Ising model on the double hcp lattice: how to share the energy among clusters

The infinite double hcp lattice has sites (0,0,0), (0,0,2) of type A and (0,1,−1), (1,0,1) of type B, repeated with periods (1,1,0), (−1,2,0) and (0,0,4), with metric R² = x² + xy + y² + 2z². Each site has a spin σ = ±1, and H = Σ J σᵢσⱼ − Σ h σᵢ, counting each pair once, with couplings labelled by symmetry class.

class | R² | example | pairs per site
1 | 3 | (0,0,0) to (1,0,1), A–B | 3
1′ | 3 | (0,0,0) to (1,1,0), A–A | 3/2
1″ | 3 | (1,0,1) to (0,2,1), B–B | 3/2
2 | 6 | (0,0,0) to (0,2,1), A–B | 3

Bound the ground-state energy per site, E₀, for (J₁, J₁′, J₁″, J₂, h) = (12, 3, 5, −1, 9), (3, 1, 2, −1, 10) and (10, 4, 7, −3, 11).

With spatial averages M = ⟨σ⟩ and C = ⟨σᵢσⱼ⟩, the energy per site is E = 3J₁C₁ + (3/2)J₁′C₁′ + (3/2)J₁″C₁″ + 3J₂C₂ − (1/2)hM_A − (1/2)hM_B. If a cluster's energy ε averages to E over its symmetry images, then E₀ ≥ min ε. Equal shares divide each coefficient by the number of such terms in the cluster. Optimized shares, from a linear program, move weight between terms that are congruent under the lattice's symmetries. Consistent marginals also allow differences of congruent products that are not in H, which average to zero too. Every bound is checked exactly on all states. The clusters need not be nested, and a site's letter also stands for its value.

sites | cluster | terms in M_A, M_B, C₁, C₁′, C₁″, C₂ | states up to symmetry
6 | a (0,0,0), b (1,1,0), c (−1,2,0), d (1,0,1), e (−1,1,1), f (0,2,1) | 3, 3, 6, 3, 3, 3 | 20
7 | a (0,1,−1), b (0,0,0), c (1,1,0), d (−1,2,0), e (1,0,1), f (−1,1,1), g (0,2,1) | 3, 4, 9, 3, 3, 3 | 40
9 | a (0,0,0), b (1,1,0), c (−1,2,0), d (1,0,1), e (−1,1,1), f (0,2,1), g (0,0,2), k (1,1,2), l (−1,2,2) | 6, 3, 12, 6, 3, 6 | 74
11 | a (0,1,−1), b (0,0,0), c (1,1,0), d (−1,2,0), e (1,0,1), f (−1,1,1), g (0,2,1), k (0,0,2), l (1,1,2), m (−1,2,2), o (0,1,3) | 6, 5, 18, 6, 3, 6 | 268
13 | a (2,0,−1), b (0,1,−1), c (1,2,−1), d (2,−1,0), e (0,0,0), f (3,0,0), g (1,1,0), k (−1,2,0), l (2,2,0), m (0,3,0), o (1,0,1), p (2,1,1), r (0,2,1) | 7, 6, 18, 12, 6, 12 | 828

The 7-site cluster can be checked by hand. The table below lists its states up to symmetry, with their sums of the terms in M_A, M_B, C₁, C₁′, C₁″, C₂, and their energies.
For (12, 3, 5, −1, 9), equal shares for (M_A, M_B, C₁, C₁′, C₁″, C₂) are (−3/2, −9/8, 4, 3/2, 5/2, −1), which gives ε₁ ≥ −21.
For (3, 1, 2, −1, 10), equal shares are (−5/3, −5/4, 1, 1/2, 1, −1), which gives ε₂ ≥ −29/3. Adding (5/36)(e + f + g) − (5/12)a − (1/3)(be + bf + ce + cg + df + dg) + (2/3)(ab + ac + ad), which averages to 0, gives ε₂′ ≥ −155/18.
For (10, 4, 7, −3, 11), equal shares are (−11/6, −11/8, 10/3, 2, 7/2, −3), which gives ε₃ ≥ −79/3. Adding (11/24)(e + f + g) − (11/8)a, which averages to 0, gives ε₃′ ≥ −49/2.

abcdefg | sums of its terms | 8ε₁ | 12ε₂ | 18ε₂′ | 24ε₃ | 6ε₃′
+++++++ | 3, 4, 9, 3, 3, 3 | 288 | 6 | 9 | 636 | 159
++++++− | 3, 2, 5, 3, −1, 1 | 114 | −36 | −35 | 190 | 42
+++++−− | 3, 0, 1, 3, −1, −1 | 20 | −30 | −7 | 80 | 9
++++−−− | 3, −2, −3, 3, 3, −3 | 6 | 24 | 93 | 306 | 60
+++−+++ | 1, 4, 3, −1, 3, 1 | 88 | −26 | −39 | 196 | 49
+++−++− | 1, 2, 3, −1, −1, −1 | 42 | −20 | −35 | 70 | 12
+++−+−− | 1, 0, 3, −1, −1, −3 | 76 | 34 | 41 | 280 | 59
+++−−++ | 1, 2, −1, −1, −1, 3 | −118 | −116 | −155 | −538 | −140
+++−−+− | 1, 0, −1, −1, −1, 1 | −84 | −62 | −79 | −328 | −93
+++−−−− | 1, −2, −1, −1, 3, −1 | 30 | 40 | 69 | 218 | 38
++−−+++ | −1, 4, −3, −1, 3, −1 | −64 | −34 | −51 | −52 | −13
++−−++− | −1, 2, 1, −1, −1, −3 | 18 | 20 | 1 | 142 | 30
++−−+−+ | −1, 2, −3, −1, −1, 1 | −142 | −76 | −119 | −466 | −122
++−−+−− | −1, 0, 1, −1, −1, −1 | 20 | 26 | 5 | 64 | 5
++−−−−+ | −1, 0, −3, −1, −1, 3 | −140 | −70 | −115 | −544 | −147
++−−−−− | −1, −2, 1, −1, 3, 1 | 102 | 80 | 81 | 322 | 64
+−−−+++ | −3, 4, −9, 3, 3, −3 | −168 | −18 | −27 | −108 | −27
+−−−++− | −3, 2, −5, 3, −1, −1 | −118 | −12 | −47 | −202 | −56
+−−−+−− | −3, 0, −1, 3, −1, 1 | 12 | 42 | 5 | 40 | −1
+−−−−−− | −3, −2, 3, 3, 3, 3 | 222 | 144 | 129 | 618 | 138
−++++++ | 3, 2, 3, 3, 3, 3 | 114 | −36 | −111 | 222 | 72
−+++++− | 3, 0, −1, 3, −1, 1 | −60 | −78 | −155 | −224 | −45
−++++−− | 3, −2, −5, 3, −1, −1 | −154 | −72 | −127 | −334 | −78
−+++−−− | 3, −4, −9, 3, 3, −3 | −168 | −18 | −27 | −108 | −27
−++−+++ | 1, 2, 1, −1, 3, 1 | 42 | −20 | −39 | 102 | 42
−++−++− | 1, 0, 1, −1, −1, −1 | −4 | −14 | −35 | −24 | 5
−++−+−− | 1, −2, 1, −1, −1, −3 | 30 | 40 | 41 | 186 | 52
−++−−++ | 1, 0, −3, −1, −1, 3 | −164 | −110 | −155 | −632 | −147
−++−−+− | 1, −2, −3, −1, −1, 1 | −130 | −56 | −79 | −422 | −100
−++−−−− | 1, −4, −3, −1, 3, −1 | −16 | 46 | 69 | 124 | 31
−+−−+++ | −1, 2, −1, −1, 3, −1 | 18 | 20 | 69 | 174 | 60
−+−−++− | −1, 0, 3, −1, −1, −3 | 100 | 74 | 121 | 368 | 103
−+−−+−+ | −1, 0, −1, −1, −1, 1 | −60 | −22 | 1 | −240 | −49
−+−−+−− | −1, −2, 3, −1, −1, −1 | 102 | 80 | 125 | 290 | 78
−+−−−−+ | −1, −2, −1, −1, −1, 3 | −58 | −16 | 5 | −318 | −74
−+−−−−− | −1, −4, 3, −1, 3, 1 | 184 | 134 | 201 | 548 | 137
−−−−+++ | −3, 2, −3, 3, 3, −3 | 42 | 84 | 213 | 438 | 126
−−−−++− | −3, 0, 1, 3, −1, −1 | 92 | 90 | 193 | 344 | 97
−−−−+−− | −3, −2, 5, 3, −1, 1 | 222 | 144 | 245 | 586 | 152
−−−−−−− | −3, −4, 9, 3, 3, 3 | 432 | 246 | 369 | 1164 | 291

For (12, 3, 5, −1, 9), take σ = +1 on type A and σ = −1 on type B. Its moments (M_A, M_B, C₁, C₁′, C₁″, C₂) are (1, −1, −1, 1, 1, −1), so E₀ ≤ −21. The table gives a lowest state of each cluster under equal shares, and its lower bounds. Gaps, in brackets, are relative to the ordering energy (a uniformly random configuration’s energy minus this one’s), 21. Consistent marginals gain nothing over optimized shares on these clusters. An entry “same” repeats the bound to its left.

sites | lowest state | equal | optimized
6 | ++−−++ | −22 (4.8%) | same
7 | +−−−+++ | −21 | same
9 | ++−−++++− | −22 (4.8%) | same
11 | +−−−+++−−−+ | −21 | same
13 | ++−−−+−−+++−+ | −633/28 (7.7%) | −21

So E₀ = −21. On 13 sites equal shares pick ++−−−+−−+++−+, which, averaged over the cluster's symmetries, gives ⟨ag⟩ = −1/3 but ⟨ad⟩ = −2/3, although these are congruent.

For (3, 1, 2, −1, 10), take σ = −1 only at (0,0,0), (0,2,1), (0,0,2), (2,0,3), with periods (2,2,0), (−2,4,0), (0,0,4) (16-site cell). Its moments are (1/2, 1/2, 0, 0, 0, 1), so E₀ ≤ −8. Gaps, in brackets, are relative to the ordering energy, 8. Consistent marginals gain nothing over optimized shares on these clusters.

sites | lowest state | equal | optimized
6 | ++−−++ | −65/6 (35%) | same
7 | +++−−++ | −29/3 (21%) | −155/18 (7.6%)
9 | ++−−++++− | −65/6 (35%) | same
11 | +++−−++++−+ | −61/6 (27%) | −155/18 (7.6%)
13 | ++−++−−−++−++ | −415/42 (24%) | −8

So E₀ = −8. On 7 sites equal shares pick +++−−++, which gives ⟨ab⟩ = 1/3 but ⟨be⟩ = −1/3.

For (10, 4, 7, −3, 11), take σ = −1 only where x + y ≡ 0 mod 2 (8-site cell). Its moments are (0, 0, −1/3, −1/3, −1/3, 1), so E₀ ≤ −49/2. Gaps, in brackets, are relative to the ordering energy, 49/2. Consistent marginals gain nothing over optimized shares on these clusters.

sites | lowest state | equal | optimized
6 | ++−−++ | −169/6 (15%) | same
7 | −++−−++ | −79/3 (7.5%) | −49/2
9 | ++−−++++− | −169/6 (15%) | same
11 | −++−−++++−− | −757/30 (3.0%) | −49/2
13 | ++−++−−−++−++ | −1139/42 (11%) | −49/2

So E₀ = −49/2. On 7 sites equal shares pick −++−−++, which gives ⟨a⟩ = −1 but ⟨e⟩ = 1/3.

The linear programs for the two largest clusters took 0.1 s on 11 sites and 0.3 s on 13 sites.